Exact dimer ground states of a spin-1 chain with one dimer per cell

Each cell n ∈ ℤ has spins aₙ and bₙ of length 1 (ħ = 1), in that order. With Tₙ = aₙ + bₙ,

H = D + λV, D = Σₙ 0.5 Tₙ², V = Σₙ [aₙ₊₁·Tₙ + bₙ₊₁·Tₙ + bₙ₊₂·Tₙ].

Singlets on these dimers have energy 0. Bracket the range −λ₋ ≤ λ ≤ λ₊ in which no state is lower.

Bounds are rounded outwards (lower ones down, upper ones up). Percentages come from the printed bounds.

If C is a spin, or a sum of spins, outside a dimer of total spin T, and has length at most ℓ, then −r T²/2 ≤ C·T ≤ ℓ T²/2, with r = 1 for ℓ = ½ and ℓ + 1 otherwise, the triplet being the worst case. H ≥ 0 as long as each dimer's term in D pays for its terms in λV.

For λ > 0, the terms of V, grouped by dimer, obey (aₙ₊₁ + bₙ₊₁ + bₙ₊₂)·Tₙ ≥ −4 Tₙ²/2, so λ₊ ≥ 1/4.

Any state with ⟨λV⟩ < 0 wins once |λ| > ⟨D⟩/|⟨V⟩|. Trial states that gained little or nothing are left out. As a product state that repeats every cell, couple b₁ with a₂ to a singlet, so that ⟨b₁·a₂⟩ = −2. Per cell this has ⟨D⟩ = 2 and ⟨V⟩ = −2, so λ₊ ≤ 1. The best state of a finite run, with singlets elsewhere, gives λ₊ ≤ 0.7083 on a₁…b₃ (total spin 0) and 0.6034 on a₁…b₄ (0). Sharing each term among its copies in a cluster, equally or optimally, gives these lower bounds on λ₊:

best cluster tried of each length | equal shares | optimized | short of 0.6034 by | time
a₁…b₃ | 0.333 | 0.392 | 35% | 0.1 s
a₁…a₄ | 0.292 | 0.400 | 34% | 0.4 s
a₁…b₄ | 0.352 | 0.435 | 28% | 4 s

So 0.435 ≤ λ₊ ≤ 0.6034. The lower bound comes from the row a₁…b₄, and the upper from the finite run a₁…b₄, by separate certificates that are not printed.

For λ < 0, the terms of −V, grouped by dimer, obey −(aₙ₊₁ + bₙ₊₁ + bₙ₊₂)·Tₙ ≥ −3 Tₙ²/2, so λ₋ ≥ 1/3. H is also the sum of the translates of

0.25 T₁² + 0.125 T₂² + 0.125 T₃² + λ[0.5 a₂·T₁ + 0.5 a₃·T₂ + 0.75 b₂·T₁ + 0.25 b₃·T₂ + b₃·T₁],

which on a₁…b₃ first turns negative at |λ| = 0.5532 for total spin 3, 0.5474 for 4, 0.5191 for 5 and 0.5000 for 6 (and no sooner for any other), so λ₋ ≥ 0.5.

As a product state that repeats every cell, point a₁, b₁ up. Per cell this has ⟨D⟩ = 3 and ⟨V⟩ = 6, so λ₋ ≤ 1/2. So λ₋ = 1/2 exactly.